BeC₃²¹⁺ as an irregular planar cluster: a two-sided bound from Temple's inequality, with the next level bounded by Sturmians

An electron moves around these fixed nuclei, with positions (x, y, z) in bohr:
  1: charge 4 at (0.4, −0.07, 0)
  2: charge 6 at (0.11, 0.24, 0)
  3: charge 6 at (0.06, −0.18, 0)
  4: charge 6 at (−0.29, −0.03, 0)
E is the ground-state energy. In atomic units, without the constant repulsion between the nuclei, H = −∇²/2 + V, where V is the sum over the nuclei of −(charge)/(distance from the nucleus). Write Δ for ∇².
A variational calculation with many Gaussians gives E ≈ −62.92 (computed). It guides the search, but the proof does not rely on it. The task is to bound E from both sides, without a basis set. Proved bounds are rounded outwards at each step, and the window comes from the printed bounds.

Let E₁ be the next level among states that are even in z, as the lowest one is. On these states (H − E)(H − E₁) ≥ 0, as no level lies between. For a trial state with mean ⟨H⟩ < E₁ and variance σ² = ⟨H²⟩ − ⟨H⟩², that gives
  ⟨H⟩ − σ²/(E₁ − ⟨H⟩) ≤ E ≤ ⟨H⟩ (Temple's inequality).
E₁ may be replaced by a proved lower bound that is still above ⟨H⟩, but not by a variational estimate, which is too high. So first bound E₁ from below.

Let T = (k² − ∇²)/2. By the Birman–Schwinger principle, H has as many levels below −k²/2 as −kT⁻¹V has eigenvalues above k. For one nucleus of charge Z, that operator's eigenvalues are Z/n, and its eigenfunctions are the Sturmians of shell n, which are hydrogen-like orbitals that all have the exponent k. Keep the shells n ≤ N on each nucleus, and raise its other eigenvalues to Z/(N + 1). In the inner product ⟨f|T|g⟩, that gives
  −kT⁻¹V ≤ C + F,
where the number C is the sum of Z/(N + 1) over the nuclei, and F is the sum of Z(1/n − 1/(N + 1)) times the projection on each shell that is kept. F has finite rank, so its eigenvalues are those of a small matrix of the Sturmians' overlaps. These are polynomials times exponentials, such as (1 + kR) exp(−kR) for two 1s Sturmians a distance R apart. If C plus F's second largest eigenvalue on these states is at most k, then E₁ ≥ −k²/2. Here are the smallest such k, rounded up, as shells are added:
  N | size of the matrix | C | k | F's two largest eigenvalues | −k²/2, rounded down
  1 | 4 | 11.000 | 14 | 3.127, 2.977 | −98.0
  2 | 16 | 7.333 | 11.4 | 4.706, 3.975 | −65.0
  3 | 40 | 5.500 | 10.4 | 6.381, 4.805 | −54.1
At k = 10.4, the condition was verified in interval arithmetic, which proves E₁ ≥ −54.1.

Terms that are alike share a coefficient, and are written as sums:
  Σ is over all the nuclei
  Σ_A is over nucleus 1
  Σ_B is over nucleus 2
  Σ_C is over nucleus 3
  Σ_D is over nucleus 4
  Σ_K is over the pair (1, 3), 0.36 apart
  Σ_L is over the pair (1, 2), 0.42 apart
  Σ_M is over the pair (2, 3), 0.42 apart
  Σ_N is over the pair (3, 4), 0.38 apart
  Σ_O is over the pair (2, 4), 0.48 apart
  Σ_U is over the triple (2, 3, 4)
Inside a sum, a, b and d are the electron's distances from the first, second and third nucleus. So |∇a| = 1 and Δa = 2/a, and c = ∇a·∇b is the cosine of the angle between the directions to the two nuclei. Also r² = x² + y² + z².

Now take ψ = P, with P a combination of Slater-like functions, so that Hψ = VP − ΔP/2. The variance is the mean square of Hψ/ψ − ⟨H⟩, the deviation of the local energy. The tables of regions show where that is large, but do not steer the search. Each round scans a fixed list of functions, with exponents and constants sized from the variational calculation, skipping any that are nearly combinations of those in use. Of the candidates that do not raise ⟨H⟩ too far, it keeps the one that gives the least σ². The others shown are sampled afterwards, favouring a low σ² or ⟨H⟩ but leaving out near-ties with the one kept. These rounds are only computed, and the last state is then treated rigorously.

Using the computed E, draw an exponent at random near 0.9√(−2E), and round it. Start with equal orbitals on all the nuclei, P = Σ(exp(−9.7a)).
Then ⟨H⟩ ≈ −55.77 and σ² ≈ 1200. Temple's correction is about 1200/1.7 ≈ 710.

Round 1. The variance comes from these regions:
  region | probability | share of σ² | mean deviation there
  within 0.1 of nucleus 1 | 6% | 44% | 60
  within 0.1 of nucleus 2 | 6% | 14% | 28
  within 0.1 of nucleus 3 | 7% | 11% | 16
  within 0.1 of nucleus 4 | 6% | 15% | 32
  in between | 69% | 15% | −11
  over 0.3 from every nucleus | 6% | 1% | −11
Some of the candidates have these Laplacians:
  f = Σ_C(a² exp(−9.7a)), Δf = Σ_C((6 − 58.2a + 94.09a²) exp(−9.7a)).
  f = Σ_O((a² − b²) exp(−15a)), Δf = Σ_O((−90a + 30b²/a + 225a² − 225b² + 60bc) exp(−15a)).
  f = Σ_M((a + b) exp(−4.85a − 4.85b)), Δf = Σ_M((2/a − 9.7(a + b)/a + 2/b − 9.7(a + b)/b − 19.4(1 + c) + 47.045(1 + c)(a + b)) exp(−4.85a − 4.85b)).
With the coefficients that minimize σ² for each of the 90 candidates, the results include:
  function | its coefficient | ⟨H⟩ | σ²
  Σ_C(a² exp(−9.7a)) | 73 | −56.49 | 308
  Σ_O((a² − b²) exp(−15a)) | 1.5 | −56.13 | 1090
  Σ_U(exp(−3.3a − 3.3b − 3.3d)) | 23 | −61.63 | 79.3
  Σ_M((a + b) exp(−4.85a − 4.85b)) | 26 | −61.70 | 61.6
Keep Σ_M((a + b) exp(−4.85a − 4.85b)). Rounded, P = Σ(exp(−9.7a)) + 26 Σ_M((a + b) exp(−4.85a − 4.85b)).
Then ⟨H⟩ ≈ −61.7 and σ² ≈ 62. Temple's correction is about 62/7.6 ≈ 8.2.

Round 2. The variance comes from these regions:
  region | probability | share of σ² | mean deviation there
  within 0.1 of nucleus 1 | 2% | 25% | 15
  within 0.1 of nucleus 2 | 4% | 9% | −7
  within 0.1 of nucleus 3 | 5% | 19% | −13
  within 0.1 of nucleus 4 | 1% | 4% | −5
  in between | 75% | 30% | −0.2
  over 0.3 from every nucleus | 13% | 13% | 7
Some of the candidates have these Laplacians:
  f = Σ_C(a² exp(−15a)), Δf = Σ_C((6 − 90a + 225a²) exp(−15a)).
  f = Σ_K(b exp(−9.7a)), Δf = Σ_K((2/b − 19.4b/a + 94.09b − 19.4c) exp(−9.7a)).
  f = Σ_B(a² exp(−15a)), Δf = Σ_B((6 − 90a + 225a²) exp(−15a)).
  f = Σ_A(exp(−9.7a)/(0.2 + a)), Δf = Σ_A((−19.4/(a(0.2 + a)) + 94.09/(0.2 + a) − 2/(a(0.2 + a)²) + 19.4/(0.2 + a)² + 2/(0.2 + a)³) exp(−9.7a)).
  f = Σ_L((b² − a²) exp(−30b)), Δf = Σ_L((60a²/b − 180b − 900a² + 120ac + 900b²) exp(−30b)).
With the coefficients that minimize σ² for each of the 89 candidates, the results include:
  function | its coefficient | ⟨H⟩ | σ²
  Σ_C(a² exp(−15a)) | −27 | −61.61 | 59.6
  Σ_K(b exp(−9.7a)) | −1.8 | −62.06 | 37.1
  Σ_B(a² exp(−15a)) | −44 | −61.81 | 56.4
  Σ_A(exp(−9.7a)/(0.2 + a)) | −0.092 | −61.92 | 38.8
  Σ_L((b² − a²) exp(−30b)) | −0.66 | −61.68 | 58.7
  Σ_U(exp(−3.3a − 3.3b − 3.3d)) | 9.7 | −62.27 | 46.8
Keep Σ_K(b exp(−9.7a)). Rounded, P = Σ(exp(−9.7a)) + 20 Σ_M((a + b) exp(−4.85a − 4.85b)) − 1.8 Σ_K(b exp(−9.7a)).
Then ⟨H⟩ ≈ −62.0 and σ² ≈ 38. Temple's correction is about 38/7.9 ≈ 4.8.

Round 3. The variance comes from these regions:
  region | probability | share of σ² | mean deviation there
  within 0.1 of nucleus 1 | 1% | 2% | −3
  within 0.1 of nucleus 2 | 5% | 3% | −3
  within 0.1 of nucleus 3 | 5% | 15% | −9
  within 0.1 of nucleus 4 | 2% | 15% | 2
  in between | 75% | 47% | −0.3
  over 0.3 from every nucleus | 12% | 18% | 7
Some of the candidates have these Laplacians:
  f = Σ_D(exp(−15a)), Δf = Σ_D((225 − 30/a) exp(−15a)).
  f = Σ_D(a² exp(−30a)), Δf = Σ_D((6 − 180a + 900a²) exp(−30a)).
  f = Σ_B(a³ exp(−9.7a)), Δf = Σ_B((12a − 77.6a² + 94.09a³) exp(−9.7a)).
With the coefficients that minimize σ² for each of the 88 candidates, the results include:
  function | its coefficient | ⟨H⟩ | σ²
  Σ_D(exp(−15a)) | −0.26 | −62.10 | 28.8
  Σ_D(a² exp(−30a)) | 70 | −62.10 | 33.3
  Σ_B(a³ exp(−9.7a)) | −18 | −62.17 | 35.1
  Σ_U(exp(−3.3a − 3.3b − 3.3d)) | 8.0 | −62.48 | 17.7
Keep Σ_U(exp(−3.3a − 3.3b − 3.3d)). Rounded, P = Σ(exp(−9.7a)) + 10 Σ_M((a + b) exp(−4.85a − 4.85b)) − 2 Σ_K(b exp(−9.7a)) + 8 Σ_U(exp(−3.3a − 3.3b − 3.3d)).
Then ⟨H⟩ ≈ −62.5 and σ² ≈ 18. Temple's correction is about 18/8.4 ≈ 2.1.

Round 4. The variance comes from these regions:
  region | probability | share of σ² | mean deviation there
  within 0.1 of nucleus 1 | 1% | 6% | −1
  within 0.1 of nucleus 2 | 4% | 2% | −0.1
  within 0.1 of nucleus 3 | 5% | 18% | −7
  within 0.1 of nucleus 4 | 3% | 17% | 3
  in between | 77% | 46% | within ±0.05
  over 0.3 from every nucleus | 10% | 11% | 3.8
Some of the candidates have these Laplacians:
  f = Σ_L((a + b)² exp(−4.85a − 4.85b)), Δf = Σ_L((4(a + b)/a − 9.7(a + b)²/a + 4(a + b)/b − 9.7(a + b)²/b + 4(1 + c) − 38.8(1 + c)(a + b) + 47.045(1 + c)(a + b)²) exp(−4.85a − 4.85b)).
  f = Σ_O(a exp(−9.7b)), Δf = Σ_O((2/a − 19.4a/b + 94.09a − 19.4c) exp(−9.7b)).
  f = Σ_K(exp(−1.94a − 7.76b)), Δf = Σ_K((−3.88/a − 15.52/b + 3.7636(17 + 8c)) exp(−1.94a − 7.76b)).
  f = Σ_N((a − b) exp(−9.7a)), Δf = Σ_N((2/a − 19.4(a − b)/a − 2/b + 19.4(c − 1) + 94.09(a − b)) exp(−9.7a)).
  f = Σ_K((b² − a²) exp(−30b)), Δf = Σ_K((60a²/b − 180b − 900a² + 120ac + 900b²) exp(−30b)).
With the coefficients that minimize σ² for each of the 87 candidates, the results include:
  function | its coefficient | ⟨H⟩ | σ²
  Σ_L((a + b)² exp(−4.85a − 4.85b)) | no gain (meaning under about 1%)
  Σ_O(a exp(−9.7b)) | −0.53 | −62.49 | 15.8
  Σ_K(exp(−1.94a − 7.76b)) | 1.8 | −62.75 | 10.3
  Σ_N((a − b) exp(−9.7a)) | −0.60 | −62.54 | 15.4
  Σ_D(exp(−15a)) | −0.18 | −62.51 | 14.4
  Σ_K((b² − a²) exp(−30b)) | −0.19 | −62.48 | 17.5
Keep Σ_K(exp(−1.94a − 7.76b)). Rounded, P = Σ(exp(−9.7a)) + 10 Σ_M((a + b) exp(−4.85a − 4.85b)) − 1.7 Σ_K(b exp(−9.7a)) + 10 Σ_U(exp(−3.3a − 3.3b − 3.3d)) + 2 Σ_K(exp(−1.94a − 7.76b)).
Then ⟨H⟩ ≈ −62.8 and σ² ≈ 11. Temple's correction is about 11/8.7 ≈ 1.3.

Round 5. The variance comes from these regions:
  region | probability | share of σ² | mean deviation there
  within 0.1 of nucleus 1 | 1% | 8% | within ±0.5
  within 0.1 of nucleus 2 | 3% | 5% | −3.5
  within 0.1 of nucleus 3 | 8% | 14% | 0.1
  within 0.1 of nucleus 4 | 2% | 8% | −1
  in between | 77% | 53% | −0.2
  over 0.3 from every nucleus | 9% | 12% | 3.1
Some of the candidates have these Laplacians:
  f = Σ_L(exp(−4.85a − 9.7b)), Δf = Σ_L((−9.7/a − 19.4/b + 23.5225(5 + 4c)) exp(−4.85a − 9.7b)).
  f = Σ_K(ab exp(−4.85a − 4.85b)), Δf = Σ_K((2a/b + 2b/a − 9.7a(2 + c) − 9.7b(2 + c) + 2c + 47.045ab(1 + c)) exp(−4.85a − 4.85b)).
With the coefficients that minimize σ² for each of the 86 candidates, the results include:
  function | its coefficient | ⟨H⟩ | σ²
  Σ_C(a² exp(−15a)) | 13 | −62.77 | 9.93
  Σ_L(exp(−4.85a − 9.7b)) | 2.9 | −62.78 | 7.80
  Σ_N((a − b) exp(−9.7a)) | 1.0 | −62.80 | 8.67
  Σ_K(ab exp(−4.85a − 4.85b)) | 5.8 | −62.76 | 9.97
Keep Σ_L(exp(−4.85a − 9.7b)). Rounded, P = Σ(exp(−9.7a)) + 13 Σ_M((a + b) exp(−4.85a − 4.85b)) − 1.6 Σ_K(b exp(−9.7a)) + 11 Σ_U(exp(−3.3a − 3.3b − 3.3d)) + 2.5 Σ_K(exp(−1.94a − 7.76b)) + 3 Σ_L(exp(−4.85a − 9.7b)).
Then ⟨H⟩ ≈ −62.77 and σ² ≈ 7.8. Temple's correction is about 7.8/8.7 ≈ 0.90.
One more round still finds a gain, but only five rounds were planned, so stop here.

For the last state kept, integration with interval arithmetic on boxes, with separate bounds at the nuclei and far away, gives −62.793 ≤ ⟨H⟩ ≤ −62.750 and σ² ≤ 7.93. Temple's correction is at most 7.93/8.65 ≤ 0.917, which proves −63.710 ≤ E ≤ −62.750, a window of 0.96.